H₄³⁺ as a puckered square: a lower bound from the local energy of a combination of Slater functions

An electron moves around these fixed nuclei, with positions (x, y, z) in bohr:
  1: charge 1 at (2.34, 0, 0.76)
  2: charge 1 at (0, 2.34, −0.76)
  3: charge 1 at (0, −2.34, −0.76)
  4: charge 1 at (−2.34, 0, 0.76)
E is the ground-state energy. In atomic units, without the constant repulsion between the nuclei, H = −∇²/2 + V, where V is the sum over the nuclei of −(charge)/(distance from the nucleus). Write Δ for ∇².
A variational calculation with many Gaussians gives E ≈ −1.4139 (computed). The task is to prove a lower bound without a basis set.

Terms that are alike share a coefficient, and are written as sums:
  Σ is over all the nuclei
  Σ_K is over the pairs (1, 2), (1, 3), (2, 4) and (3, 4), 3.6 apart
  Σ_L is over the pairs (1, 4) and (2, 3), 4.7 apart
  Σ_T is over the triples (1, 2, 3), (2, 1, 4), (3, 1, 4) and (4, 2, 3)
Inside a sum, a, b and d are the electron's distances from the first, second and third nucleus. So |∇a| = 1 and Δa = 2/a, and c = ∇a·∇b is the cosine of the angle between the directions to the two nuclei. Also r² = x² + y² + z².

For a positive function P, which may have cusps but no kink across a surface, the local energy of φ = P is
  W = Hφ/φ = V − ΔP/(2P).
For any state ψ, integration by parts gives ⟨ψ|H − W|ψ⟩ = ∫|∇ψ − ψ∇φ/φ|²/2 ≥ 0, so E ≥ inf W (Barta's inequality). If P is a linear combination of fixed functions, W ≥ a given bound is one linear constraint on the coefficients for each point, so the best bound comes from linear programs, and needs no integrals. Only a few constraints are active. Adding a multiple of f to P changes W at the rate ((V − W)f − Δf/2)/P. The sum of these rates, weighted by the active constraints' Lagrange multipliers, is the rate at which the best bound starts to change, so it gives the coefficient's sign. The exception is an f that outgrows P far away, as a negative coefficient would then make P negative. Limits are for ε → 0⁺. Where W diverges, the constraint is that its leading coefficient is not negative, and the rates are those of that coefficient. The rates use the printed coefficients. Multipliers and optimized values are only computed. The multipliers add up to 1, apart from those where W diverges, and negligible ones are left out. “Proved” means that P > 0 and W ≥ the bound were verified for all configurations by interval arithmetic on boxes, with 1/r as a coordinate far away, and with each pole bounded through its coefficient. Proved bounds are rounded down, and the gaps and their percentages come from the bounds and E as printed.

Far away, W tends to −k²/2 if P falls off as exp(−kr), so the bound can only approach E if k ≤ √(−2E) ≈ 1.68. Start with equal orbitals on all the nuclei, P = Σ(exp(−1.4a)). At a nucleus, W has a pole with coefficient 1.4/P minus the charge. For one nucleus of each kind:
  nucleus 1: P ≈ 1.014, coefficient 0.381
No pole is negative, and E ≥ −2.04 is proved, which leaves a gap of 0.63 to the computed E. W is lowest at (0, 0, 0), 2.5 from nuclei 1, 2, 3 and 4, which is constraint (1).

Each new term comes from a scan of simple ones, with exponents and constants sized from the variational calculation. Every candidate in turn is added, with all the coefficients roughly optimized, and is set aside if that fails or makes them very large. One of the rest is picked by how close its bound comes to the computed E, with a penalty for a long formula. The other candidates shown are sampled afterwards, favouring those that gain, but leaving out any that beat it or nearly tie. Pairs of the candidates shown are tried too, though some may be skipped. A pair is kept only if it looks clearly better than those tried that include the term picked and have no tiny coefficient. The search also tries dropping a term that it added earlier. These tries are reported only when they are adopted.

Round 1. About 50 candidates are tried for a term βf, including these:
  f = Σ_L(b² exp(−1.4a) + a² exp(−1.4b)), Δf = Σ_L((6 − 2.8b²/a + 1.96b² − 5.6bc) exp(−1.4a) + (6 − 2.8a²/b + 1.96a² − 5.6ac) exp(−1.4b)). It outgrows P far away, so β ≥ 0.
  f = z² exp(−2√(2 + r²)), Δf = (2 + 4r²z²/(2 + r²) + 2r²z²/((2 + r²)√(2 + r²)) − 14z²/√(2 + r²)) exp(−2√(2 + r²)).
  f = Σ_T(exp(−0.47a − 0.47b − 0.47d)).
  f = Σ(a² exp(−2a)), Δf = Σ((6 − 12a + 4a²) exp(−2a)).
  f = z² exp(−2√(5 + r²)), Δf = (2 + 4r²z²/(5 + r²) + 2r²z²/((5 + r²)√(5 + r²)) − 14z²/√(5 + r²)) exp(−2√(5 + r²)).
  f = Σ_K((a + b) exp(−0.7a − 0.7b)), Δf = Σ_K((2/a − 1.4(a + b)/a + 2/b − 1.4(a + b)/b − 2.8(1 + c) + 0.98(1 + c)(a + b)) exp(−0.7a − 0.7b)). It outgrows P far away, so β ≥ 0.
  f = Σ_K(exp(−0.7a − 0.7b)), Δf = Σ_K((−1.4/a − 1.4/b + 0.98(1 + c)) exp(−0.7a − 0.7b)).
With all the coefficients optimized again:
  f | rate at (1) | best β | bound
  Σ_L(b² exp(−1.4a) + a² exp(−1.4b)) | −8.6 | no gain (meaning under about 1% of what is left to gain)
  z² exp(−2√(2 + r²)) | −0.46 | −0.054 | −2.02
  Σ_T(exp(−0.47a − 0.47b − 0.47d)) | 0.85 | 5.0 | −1.49
  Σ(a² exp(−2a)) | 0.49 | 0.90 | −1.84
  z² exp(−2√(5 + r²)) | −0.089 | −0.31 | −2.01
  Σ_K((a + b) exp(−0.7a − 0.7b)) | 3.1 | 0.71 | −1.57
  Σ_K(exp(−0.7a − 0.7b)) | 0.54 | 7.2 | −1.57
Keep Σ_T(exp(−0.47a − 0.47b − 0.47d)), so that P = Σ(exp(−1.4a)) + β Σ_T(exp(−0.47a − 0.47b − 0.47d)).
With β = 5, E ≥ −1.489 is proved, which leaves a gap of 0.075.
At the optimum, the active constraint is:
  (1) (2.29, 1.06, 0.41), 1.1 from nucleus 1: multiplier 1

Round 2. About 50 candidates are tried for a term γf, including these:
  f = exp(−1.4√(2 + r²)), Δf = (1.96r²/(2 + r²) + 1.4r²/((2 + r²)√(2 + r²)) − 4.2/√(2 + r²)) exp(−1.4√(2 + r²)).
  f = exp(−1.4√(5 + r²)), Δf = (1.96r²/(5 + r²) + 1.4r²/((5 + r²)√(5 + r²)) − 4.2/√(5 + r²)) exp(−1.4√(5 + r²)).
  f = Σ(exp(−1.4a)/(5 + a)), Δf = Σ((−2.8/(a(5 + a)) + 1.96/(5 + a) − 2/(a(5 + a)²) + 2.8/(5 + a)² + 2/(5 + a)³) exp(−1.4a)).
  f = Σ_L(b² exp(−1.4a) + a² exp(−1.4b)). It outgrows P far away, so γ ≥ 0.
  f = Σ_K(exp(−0.7a − 1.4b) + exp(−1.4a − 0.7b)), Δf = Σ_K((−1.4/a − 2.8/b + 2.45 + 1.96c) exp(−0.7a − 1.4b) + (−2.8/a − 1.4/b + 2.45 + 1.96c) exp(−1.4a − 0.7b)).
  f = r² exp(−1.4√(5 + r²)), Δf = (6 + 1.96r⁴/(5 + r²) + 1.4r⁴/((5 + r²)√(5 + r²)) − 9.8r²/√(5 + r²)) exp(−1.4√(5 + r²)). It outgrows P far away, so γ ≥ 0.
  f = Σ_K(exp(−0.7a − 0.7b)).
With all the coefficients optimized again:
  f | rate at (1) | best γ | bound
  exp(−1.4√(2 + r²)) | −0.015 | −0.74 | −1.479
  exp(−1.4√(5 + r²)) | −0.0046 | −4.6 | −1.471
  Σ(exp(−1.4a)/(5 + a)) | −0.0074 | −2.4 | −1.462
  Σ_L(b² exp(−1.4a) + a² exp(−1.4b)) | −0.020 | no gain
  Σ_K(exp(−0.7a − 1.4b) + exp(−1.4a − 0.7b)) | 0.023 | 0.36 | −1.485
  r² exp(−1.4√(5 + r²)) | 0.013 | 0.31 | −1.486
  Σ_K(exp(−0.7a − 0.7b)) | 0.041 | 0.32 | −1.476
Keep Σ(exp(−1.4a)/(5 + a)), so that P = Σ(exp(−1.4a)) + β Σ_T(exp(−0.47a − 0.47b − 0.47d)) + γ Σ(exp(−1.4a)/(5 + a)).
With γ = −2.36 and β = 2.5, E ≥ −1.463 is proved, which leaves a gap of 0.049.
At the optimum, the active constraints are:
  (1) (1.3, 2.1, −0.3), 1.4 from nucleus 2: multiplier 0.85
  (2) (0.02, 1.97, −0.4), 0.52 from nucleus 2: multiplier 0.15
  (3) (2.34 + ε, 0, 0.76), on nucleus 1: the coefficient of 1/ε in W, multiplier 0.092

Round 3. About 45 candidates are tried for a term δf, including these:
  f = Σ_L((a − b) exp(−1.4a) + (b − a) exp(−1.4b)), Δf = Σ_L((2/a − 2/b − 5.6 + 2.8b/a + 1.96a − 1.96b + 2.8c) exp(−1.4a) + (−2/a + 2/b − 5.6 + 2.8a/b − 1.96a + 1.96b + 2.8c) exp(−1.4b)).
  f = Σ_L(b² exp(−1.4a) + a² exp(−1.4b)). It outgrows P far away, so δ ≥ 0.
  f = Σ_L((a − b)² exp(−0.7a − 0.7b)), Δf = Σ_L((4(a − b)/a − 1.4(a − b)²/a − 4(a − b)/b − 1.4(a − b)²/b + 4(1 − c) + 0.98(1 + c)(a − b)²) exp(−0.7a − 0.7b)).
  f = Σ_K(exp(−1.12a − 0.28b) + exp(−0.28a − 1.12b)), Δf = Σ_K((−2.24/a − 0.56/b + 0.0784(17 + 8c)) exp(−1.12a − 0.28b) + (−0.56/a − 2.24/b + 0.0784(17 + 8c)) exp(−0.28a − 1.12b)).
With all the coefficients optimized again:
  f | rates at (1), (2), (3) | weighted sum | best δ | bound
  Σ_L((a − b) exp(−1.4a) + (b − a) exp(−1.4b)) | 0.78, −0.87, −3.9 | 0.17 | no gain
  Σ_L(b² exp(−1.4a) + a² exp(−1.4b)) | −3.0, −4.0, 12 | −2.0 | no gain
  Σ_L((a − b)² exp(−0.7a − 0.7b)) | 0.039, 0.63, 0.14 | 0.14 | 0.24 | −1.451
  Σ_K(exp(−1.12a − 0.28b) + exp(−0.28a − 1.12b)) | 0.091, 0.27, 0.065 | 0.12 | 0.28 | −1.444
Keep Σ_K(exp(−1.12a − 0.28b) + exp(−0.28a − 1.12b)), so that P = Σ(exp(−1.4a)) + β Σ_T(exp(−0.47a − 0.47b − 0.47d)) + γ Σ(exp(−1.4a)/(5 + a)) + δ Σ_K(exp(−1.12a − 0.28b) + exp(−0.28a − 1.12b)).
With δ = 0.3, γ = −2.5 and β = 2.4, E ≥ −1.446 is proved, which leaves a gap of 0.032.
At the optimum, the active constraints are:
  (1) (0, 1.42, −1.55), 1.2 from nucleus 2: multiplier 0.89
  (2) (1.8, 1.8, 0), 2.0 from nuclei 1 and 2: multiplier 0.11
  (3) (ε, 2.34, −0.76), on nucleus 2: the coefficient of 1/ε in W, multiplier 0.15

Round 4. So far k = 1.4. Try other values in P = Σ(exp(−ka)) + β Σ_T(exp(−ka/3 − kb/3 − kd/3)) + γ Σ(exp(−ka)/(5 + a)) + δ Σ_K(exp(−0.8ka − 0.2kb) + exp(−0.2ka − 0.8kb)), with k/3 rounded up to two digits, optimizing the coefficients for each:
  k = 1.2: set aside (meaning that the optimization failed, or made a coefficient far larger)
  k = 1.3: −1.452
  k = 1.4: −1.444
  k = 1.5: set aside
  k = 1.6: set aside
So k stays at 1.4.

Round 5. About 45 candidates are tried for a term ηf, including these:
  f = Σ_K(exp(−0.7a − 1.4b) + exp(−1.4a − 0.7b)).
  f = exp(−1.4√(2 + r²)).
  f = Σ_K(exp(−0.7a − 0.7b)).
  f = Σ_K(exp(−2a − 2b)), Δf = Σ_K((−4/a − 4/b + 8 + 8c) exp(−2a − 2b)).
With all the coefficients optimized again:
  f | rates at (1), (2), (3) | weighted sum | best η | bound
  Σ_K(exp(−0.7a − 1.4b) + exp(−1.4a − 0.7b)) | −0.033, 0.027, 0.062 | −0.017 | −5.5 | −1.434
  exp(−1.4√(2 + r²)) | −0.020, −0.013, −0.020 | −0.022 | −0.17 | −1.440
  Σ_K(exp(−0.7a − 0.7b)) | −0.013, 0.10, −0.058 | −0.0093 | −0.75 | −1.442
  Σ_K(exp(−2a − 2b)) | −0.0010, 0.00048, 0.0015 | −0.00061 | −7.5 | −1.442
Keep Σ_K(exp(−0.7a − 1.4b) + exp(−1.4a − 0.7b)), so that P = Σ(exp(−1.4a)) + β Σ_T(exp(−0.47a − 0.47b − 0.47d)) + γ Σ(exp(−1.4a)/(5 + a)) + δ Σ_K(exp(−1.12a − 0.28b) + exp(−0.28a − 1.12b)) + η Σ_K(exp(−0.7a − 1.4b) + exp(−1.4a − 0.7b)).
With η = −6, δ = 7, γ = 2.2 and β = 14.7, E ≥ −1.4337 is proved, which leaves a gap of 0.020.
At the optimum, the active constraints are:
  (1) (1.5, 0, 1.5), 1.1 from nucleus 1: multiplier 0.6
  (2) (1.2, 1.2, 0), 1.8 from nuclei 1 and 2: multiplier 0.3
  (3) (2.4, 0, 1.1), 0.35 from nucleus 1: multiplier 0.1

Round 6. The term Σ(exp(−1.4a)/(5 + a)) now adds little, as the others alone can reach −1.4338.
Drop it, so that P = Σ(exp(−1.4a)) + β Σ_T(exp(−0.47a − 0.47b − 0.47d)) + δ Σ_K(exp(−1.12a − 0.28b) + exp(−0.28a − 1.12b)) + η Σ_K(exp(−0.7a − 1.4b) + exp(−1.4a − 0.7b)).
With η = −3.4, δ = 4 and β = 9.1, E ≥ −1.4343 is proved, which leaves a gap of 0.020.
At the optimum, the active constraints are:
  (1) (0, 1.4, −1.4), 1.1 from nucleus 2: multiplier 0.81
  (2) (1.3, 1.3, 0), 1.8 from nuclei 1 and 2: multiplier 0.19
  (3) (ε, 2.34, −0.76), on nucleus 2: the coefficient of 1/ε in W, multiplier 0.18

Round 7. About 45 candidates are tried for a term γf, including these:
  f = Σ_L(exp(−1.12a − 0.28b) + exp(−0.28a − 1.12b)), Δf = Σ_L((−2.24/a − 0.56/b + 0.0784(17 + 8c)) exp(−1.12a − 0.28b) + (−0.56/a − 2.24/b + 0.0784(17 + 8c)) exp(−0.28a − 1.12b)).
  f = Σ(a³ exp(−1.4a)), Δf = Σ((12a − 11.2a² + 1.96a³) exp(−1.4a)). It outgrows P far away, so γ ≥ 0.
  f = Σ_L((a − b)² exp(−0.7a − 0.7b)).
  f = Σ_L(exp(−a − b)), Δf = Σ_L((−2/a − 2/b + 2 + 2c) exp(−a − b)).
  f = Σ_L((a + b) exp(−0.7a − 0.7b)), Δf = Σ_L((2/a − 1.4(a + b)/a + 2/b − 1.4(a + b)/b − 2.8(1 + c) + 0.98(1 + c)(a + b)) exp(−0.7a − 0.7b)). It outgrows P far away, so γ ≥ 0.
  f = exp(−1.4√(5 + r²)).
With all the coefficients optimized again:
  f | rates at (1), (2), (3) | weighted sum | best γ | bound
  Σ_L(exp(−1.12a − 0.28b) + exp(−0.28a − 1.12b)) | 0.012, −0.0069, 0.0038 | 0.0091 | 0.83 | −1.4304
  Σ(a³ exp(−1.4a)) | −0.26, 0.035, −0.18 | −0.24 | no gain
  Σ_L((a − b)² exp(−0.7a − 0.7b)) | 0.038, −0.024, 0.025 | 0.031 | 0.17 | −1.4296
  Σ_L(exp(−a − b)) | 0.0020, −0.00056, −0.00016 | 0.0015 | 2.5 | −1.4326
  Σ_L((a + b) exp(−0.7a − 0.7b)) | 0.012, 0.0071, −0.032 | 0.0053 | 0.24 | −1.4334
  exp(−1.4√(5 + r²)) | −0.0010, 0.00067, −0.0023 | −0.0011 | −1.9 | −1.4315
Keep Σ_L((a − b)² exp(−0.7a − 0.7b)), so that P = Σ(exp(−1.4a)) + β Σ_T(exp(−0.47a − 0.47b − 0.47d)) + δ Σ_K(exp(−1.12a − 0.28b) + exp(−0.28a − 1.12b)) + η Σ_K(exp(−0.7a − 1.4b) + exp(−1.4a − 0.7b)) + γ Σ_L((a − b)² exp(−0.7a − 0.7b)).
With γ = 0.18, η = −2.2, δ = 2.64 and β = 8.8, E ≥ −1.4301 is proved, which leaves a gap of 0.016.
At the optimum, the active constraints are:
  (1) (0.9, 1.9, −0.6), 1.0 from nucleus 2: multiplier 0.46
  (2) (0, 0.9, −1.8), 1.8 from nucleus 2: multiplier 0.3
  (3) (0, 2.6, −1.2), 0.51 from nucleus 2: multiplier 0.15
  (4) (0, 0, −1.9), 2.6 from nuclei 2 and 3: multiplier 0.09

Round 8. About 45 candidates are tried for a term ζf, including these:
  f = Σ_K(ab exp(−2a − 2b)), Δf = Σ_K((2a/b + 2b/a − 8a − 8b + 2c + 8ab − 4ac − 4bc + 8abc) exp(−2a − 2b)).
  f = Σ_K(b exp(−1.4a) + a exp(−1.4b)), Δf = Σ_K((2/b − 2.8b/a + 1.96b − 2.8c) exp(−1.4a) + (2/a − 2.8a/b + 1.96a − 2.8c) exp(−1.4b)). It outgrows P far away, so ζ ≥ 0.
  f = Σ_L(exp(−0.7a − 0.7b)/(a + b)), Δf = Σ_L((−1.4/(a(a + b)) − 1.4/(b(a + b)) + 0.98(1 + c)/(a + b) − 2/(a(a + b)²) − 2/(b(a + b)²) + 2.8(1 + c)/(a + b)² + 4(1 + c)/(a + b)³) exp(−0.7a − 0.7b)).
  f = z² exp(−2√(5 + r²)).
  f = Σ_L(ab exp(−a − b)), Δf = Σ_L((2a/b + 2b/a − 4a − 4b + 2c + 2ab − 2ac − 2bc + 2abc) exp(−a − b)).
  f = Σ_L(b² exp(−1.4a) + a² exp(−1.4b)). It outgrows P far away, so ζ ≥ 0.
With all the coefficients optimized again:
  f | rates at (1), (2), (3), (4) | weighted sum | best ζ | bound
  Σ_K(ab exp(−2a − 2b)) | 0.0010, −0.00052, −0.000094, −0.00049 | 0.00025 | 2.1 | −1.4293
  Σ_K(b exp(−1.4a) + a exp(−1.4b)) | −0.28, −0.18, 1.5, −0.17 | 0.027 | no gain
  Σ_L(exp(−0.7a − 0.7b)/(a + b)) | −0.00043, 0.0020, −0.0017, 0.0025 | 0.00037 | 1.2 | −1.4294
  z² exp(−2√(5 + r²)) | −0.00089, 0.0082, −0.00076, 0.015 | 0.0033 | 0.75 | −1.4284
  Σ_L(ab exp(−a − b)) | −0.0031, 0.017, −0.012, 0.026 | 0.0042 | 2.9 | −1.4254
  Σ_L(b² exp(−1.4a) + a² exp(−1.4b)) | −1.13, −1.12, 4.66, −0.762 | −0.23 | no gain
Keep Σ_L(ab exp(−a − b)), so that P = Σ(exp(−1.4a)) + β Σ_T(exp(−0.47a − 0.47b − 0.47d)) + δ Σ_K(exp(−1.12a − 0.28b) + exp(−0.28a − 1.12b)) + η Σ_K(exp(−0.7a − 1.4b) + exp(−1.4a − 0.7b)) + γ Σ_L((a − b)² exp(−0.7a − 0.7b)) + ζ Σ_L(ab exp(−a − b)).
With ζ = 3, γ = 0.4, η = −0.8, δ = 2.2 and β = 6.4, E ≥ −1.4256 is proved, which leaves a gap of 0.012.

In all, P = Σ(exp(−1.4a)) + 6.4 Σ_T(exp(−0.47a − 0.47b − 0.47d)) + 2.2 Σ_K(exp(−1.12a − 0.28b) + exp(−0.28a − 1.12b)) − 0.8 Σ_K(exp(−0.7a − 1.4b) + exp(−1.4a − 0.7b)) + 0.4 Σ_L((a − b)² exp(−0.7a − 0.7b)) + 3 Σ_L(ab exp(−a − b))
gives E ≥ −1.4256. The gap is 0.83% of the binding energy, −E.